TM gap above band 2 of a centred rectangular photonic crystal of square rods, with plane group cm

Light in the plane of an infinite crystal obeys −∇²E = (2πν)² εE, for the field perpendicular to the plane, where ν is 1 over the vacuum wavelength. The cell is spanned by perpendicular vectors of lengths 1 and 0.8, with the extra translation (1/2, 1/2). With centres in fractional coordinates, ε = 16 in squares of side 0.1 (parallel to the axes) centred at (1/4, 1/4) and (1/4, 3/4); ε = 16 in a square of side 0.06 (parallel to the axes) centred at (0, 0.95); and ε = 1 elsewhere. Bound max ν₂(k) and min ν₃(k) over the Brillouin zone.

Bounds, including that on |k|, are rounded outwards (lower ones down, upper ones up). So are the percentages that bound gap/midgap, which come from the printed bounds on ν.

Wave vectors are listed in the reciprocal basis, so exp(2πi G·r) is periodic for integers G = (h, j) with h + j even, and |G|² = h² + 1.5625j². The squares fill f = 4×0.1²/0.8 ≈ 0.05000 and 2×0.06²/0.8 ≈ 0.009000 of the cell. So ε has mean 1.885 and Fourier coefficients 15 × Σ f F S, where F is the product of sin x/x at x = π × side × each Cartesian component of G, and S is the mean of exp(−2πi G·r) over the centres. These are the first few, with each entry calculated from unrounded values:

G | G² | F | S | coefficient
(1, 1) | 2.5625 | 0.959, 0.985 | 0, 0.951 + 0.309i | 0.126 + 0.041i
(2, 0) | 4 | 0.935, 0.976 | −1, 1 | −0.570
(0, 2) | 6.25 | 0.900, 0.963 | −1, 0.809 + 0.588i | −0.570 + 0.076i
(2, 2) | 10.25 | 0.842, 0.941 | 1, 0.809 + 0.588i | 0.734 + 0.075i
(3, 1) | 10.5625 | 0.837, 0.939 | 0, 0.951 + 0.309i | 0.121 + 0.039i
(1, 3) | 15.0625 | 0.771, 0.913 | 0, 0.588 + 0.809i | 0.072 + 0.100i
(4, 0) | 16 | 0.757, 0.908 | 1, 1 | 0.690

Write [g] for a function's matrix in the kept plane waves. Ritz's method, with [ε], gives upper bounds. By Cauchy–Schwarz, multiplication by a positive g is at least the operator that is [1/g]⁻¹ on those waves and 0 on the rest. Apply that to g = c − ε, with a constant c > 16. The omitted waves then decouple and see ε = c. So replacing [ε] by c − [1/g]⁻¹ gives lower bounds, so long as each omitted wave has |k + G|² ≥ cν².

For example, at k = (1/2, 1/2) keep the two waves with |k + G|² = 41/64, the next having 169/64. The better standing wave puts 0.0590 + 0.0089 of its square in the squares, so its Ritz value is ν² ≈ (41/64)/(0.0679×16 + 0.9321×1), and ν₁ ≤ 0.564. For ν = 0.363, c ≈ 20.04, and the replacement's larger eigenvalue is c − 1/(0.0679×0.24752 + 0.9321×0.052521) ≈ 4.834, at most |k|²/ν² ≈ 4.862. So ν₁ ≥ 0.363 there.

Symmetry and time reversal leave 1/4 of the zone, a quadrilateral with corners Γ = (0, 0), (1, 0), (1, 9/50) and (0, 41/50). There |k| ≤ 1.025, so c = (least omitted |G| − 1.025)²/1.04², rounded down, serves up to ν = 1.04. Where a coarse search puts the edges:

waves | next G² | c | ν₂ at Γ | ν₃ at (1, 0) | time
17 | 15.0625 | 7.54 | ≤ 0.784, no lower bound | ≤ 0.830, no lower bound | 4 ms
41 | 36 | 22.8 | [0.651, 0.743] | [0.681, 0.816] | 12 ms
131 | 104 | 77.7 | [0.7210, 0.7301] | [0.790, 0.804] | 77 ms
349 | 281 | 228 | [0.7276, 0.7295] | [0.7993, 0.8016] | 0.9 s

With 349 waves, the symmetry points and corners have:

k | vacuum ν² | ν₂ | ν₃
Γ | 0, 41/16 (×4) | [0.727, 0.730] | [0.970, 0.974]
(1/2, 1/2) | 0.64 (×2), 2.64 (×2) | [0.546, 0.548] | [0.924, 0.928]
(1, 0) | 1 (×2), 25/16 (×2) | [0.677, 0.679] | [0.799, 0.802]
(1, 9/50) | 1.05 (×3) | [0.635, 0.638] | [0.819, 0.822]

The quadratic form is convex in k. So on a triangle, the top Ritz value in the centre's two lowest states is greatest at a corner, and bounds ν₂ from above. Five triangles give ν₂ ≤ 0.8029:

corners | its ν there
Γ, (1/2, 9/100), (1/2, 1/2) | 0.7951, 0.7050, 0.6290
Γ, (1/2, 1/2), (0, 41/100) | 0.7933, 0.6323, 0.6875
Γ, (1, 0), (1, 9/50) | 0.8029, 0.6892, 0.6751
(0, 41/100), (1/2, 1/2), (0, 41/50) | 0.7097, 0.5840, 0.6715
(1/2, 9/100), (1, 9/50), (1/2, 1/2) | 0.7338, 0.6627, 0.5661

For ν₃, take the lower-bound form, replace it by its tangent in k at the centre, and add a large penalty, of rank two, on its own two lowest states there. The least eigenvalue is then at most ν₃², and concave in k, so it's least at a corner. Five triangles give ν₃ ≥ 0.7195, as the worst cell keeps the better bound that the same test gave on a larger cell, from which it was cut:

corners | its ν there | bound kept from a larger cell
Γ, (1/2, 9/100), (1/2, 1/2) | 0.9440, 0.9030, 0.8715 | –
Γ, (1/2, 1/2), (0, 41/50) | 0.9181, 0.8868, 0.7268 | –
Γ, (1, 0), (1/2, 9/100) | 0.9328, 0.6587, 0.9098 | 0.7195 on Γ, (1, 0), (1, 9/50)
(1/2, 9/100), (1, 0), (1, 9/50) | 0.8688, 0.7661, 0.7861 | –
(1/2, 9/100), (1, 9/50), (1/2, 1/2) | 0.8897, 0.7449, 0.9026 | –

Now bisect the worst cell repeatedly, each half keeping its parent's bound if that is better.

triangles | max ν₂ ≤ | min ν₃ ≥ | gap/midgap ≥ | time
2 + 2 | 0.8554 | 0.5872 | not proved | 0.6 s
5 + 5 | 0.8029 | 0.7195 | not proved | 1.9 s
20 + 20 | 0.7333 | 0.7899 | 7.4% | 8.3 s
80 + 80 | 0.7295 | 0.7993 | 9.1% | 37 s

So 0.7295 < ν < 0.7993 has no TM mode. Conversely ν₂ ≥ 0.7276 at Γ and ν₃ ≤ 0.8016 at (1, 0), which encloses both edges and limits the ratio to 9.7%. Before rounding, the cutoff's uncertainty in those two levels makes up nearly all of the enclosures' combined width. Those two Ritz states hold 89% and 51% of their electric energy where ε = 16.

TE modes fill this gap: band 1 runs from 0 at Γ to above 0.912 at (1, 9/50).

With 143 waves and other sizes:

side | max ν₂ | min ν₃
0.07, 0.03 | [0.888, 0.910] | [0.941, 0.955]
0.09, 0.05 | [0.765, 0.779] | [0.841, 0.861]
0.11, 0.07 | [0.677, 0.689] | [0.733, 0.748]
0.13, 0.09 | [0.613, 0.624] | [0.641, 0.653]